Quantum bond vibrations in a C₁₃H₁₁ skeleton with two six-membered rings

In a Su–Schrieffer–Heeger model without Coulomb terms, 13 π electrons in all, each of spin ½, move on 13 carbon atoms, bonded along 1–2–3–4–5–6–7–8–9–10–11–2, 4–9, 7–12–13. The one-electron matrix h has −t on each of the 14 bonds, and each t is the coordinate of its own untruncated oscillator, with the potential (t − 1)²/κ and the quantum ω. In units of an unstrained bond's hopping, κ = 0.8 and ω = 0.1. Enclose the ground energy E, counted from the free oscillators' zero-point energy.

Bounds are rounded outwards (lower ones down, upper ones up), and both terms of a bond's energy are rounded so as to lower it. The tables' gaps come from the printed numbers.

At t = 1, det(x + h) = x(x² − 2)(x¹⁰ − 12x⁸ + 48x⁶ − 76x⁴ + 46x² − 9). The occupied Hückel levels are −2.366, −1.899, −1.414, −1.328, −0.798, −0.630, 0, the last singly, which give −16.870. A Lewis structure that doubles 2–11, 3–4, 5–6, 7–8, 9–10, 12–13, at t = 1.8, gives E ≤ −6·2.8 = −16.8.

At any geometry the electrons' energy is at least −tr|X|, with X = h − μ, and tr|X| ≤ tr(A + XA⁻¹X)/2 for every matrix A > 0. That is quadratic in the t's, so H lies above a set of softened harmonic oscillators. For μ = 0 and a diagonal A, each atom adds −A/2. A bond gains −ct², with c the mean of 1/A on its two atoms, and its ground energy is −c/(1 − κc) + (ω/2)(√(1 − κc) − 1).
A = 2.3, as in McClelland's bound, gives E ≥ −13·1.15 − 14(0.6667 + 0.0097) = −24.4196. Better, take A = 1.7 on the two atoms with one bond, 2.2 on the seven atoms with two bonds and 2.6 on the four atoms with three bonds:
one bond of type 1–2: c = 195/374, 1 − κc = 109/187, energy −0.8945 − 0.0119
one bond of type 1–3: c = 215/442, 1 − κc = 135/221, energy −0.7963 − 0.011
two bonds of type 2–2: c = 5/11, 1 − κc = 7/11, energy −0.7143 − 0.0102
nine bonds of type 2–3: c = 60/143, 1 − κc = 95/143, energy −0.6316 − 0.0093
one bond of type 3–3: c = 5/13, 1 − κc = 9/13, energy −0.5556 − 0.0084
So E ≥ −(2·1.7 + 7·2.2 + 4·2.6)/2 − 1·0.9064 − 1·0.8073 − 2·0.7245 − 9·0.6409 − 1·0.564 = −24.0948.

From above, relaxing the bonds to t = 1 + κp, with p the bond order, moves the levels to −3.44, −2.78, −2.10, −1.99, −1.33, −1.09, 0, at an elastic cost of 4.322. From the unrounded levels, that determinant gives E ≤ −21.153, and mixing in states with one phonon and one electron–hole pair gives E ≤ −21.204 (40 ms). The tables give upper minus lower bound relative to the upper bound's gain over Hückel, here 4.334. The choice A = |X|, with μ at the Fermi level, makes the inequality exact at one geometry, but here μ lies on the half-filled level, so |X| is singular. The first two rows are worked above, and the last bound is a separate certificate with a full matrix A.
A | E ≥ | gap
a number | −24.4196 | 74%
by number of bonds | −24.0948 | 67%
optimized (70 ms) | −21.585 | 8.8%

The optimized A leaves frequencies of 0.12, 0.51, 0.60, 0.62, 0.63, 0.67, 0.73, 0.74, 0.75, 0.77, 0.80, 0.81, 0.82, 0.83 times ω. Against the determinant it loses 0.432, 46% of that in the potential's minimum and 54% in zero-point energy, while the phonon admixture gains 0.051. Uncertified:
bonds | relaxed t | mean t in the lower bound
1–2 | 1.57 | 1.55
2–3 | 1.42 | 1.42
2–11 | 1.34 | 1.34
3–4 | 1.50 | 1.48
4–5, 4–9 | 1.40 | 1.40
5–6 | 1.61 | 1.61
6–7 | 1.43 | 1.43
7–8 | 1.53 | 1.53
7–12 | 1.28 | 1.28
8–9 | 1.48 | 1.48
9–10 | 1.37 | 1.38
10–11 | 1.66 | 1.64
12–13 | 1.74 | 1.74

one change | range of relaxed t | E ≥, optimized A | E ≤ | gap
ω = 0.03 | as above | −21.421 | −21.169 | 5.9%
ω = 0.3 | as above | −22.023 | −21.291 | 17%
ω = 0.5 | as above | −22.425 | −21.365 | 24%
ω = 1 | as above | −23.344 | −21.513 | 39%
κ = 0.1 | 1.04 to 1.09 | −17.495 | −17.409 | 16%
κ = 0.2 | 1.08 to 1.18 | −18.085 | −17.950 | 13%
κ = 0.3 | 1.12 to 1.27 | −18.669 | −18.490 | 11%
κ = 1.2 | 1.39 to 2.13 | −23.929 | −23.388 | 8.3%
κ = 1.5 | 1.47 to 2.42 | −25.696 | −25.034 | 8.1%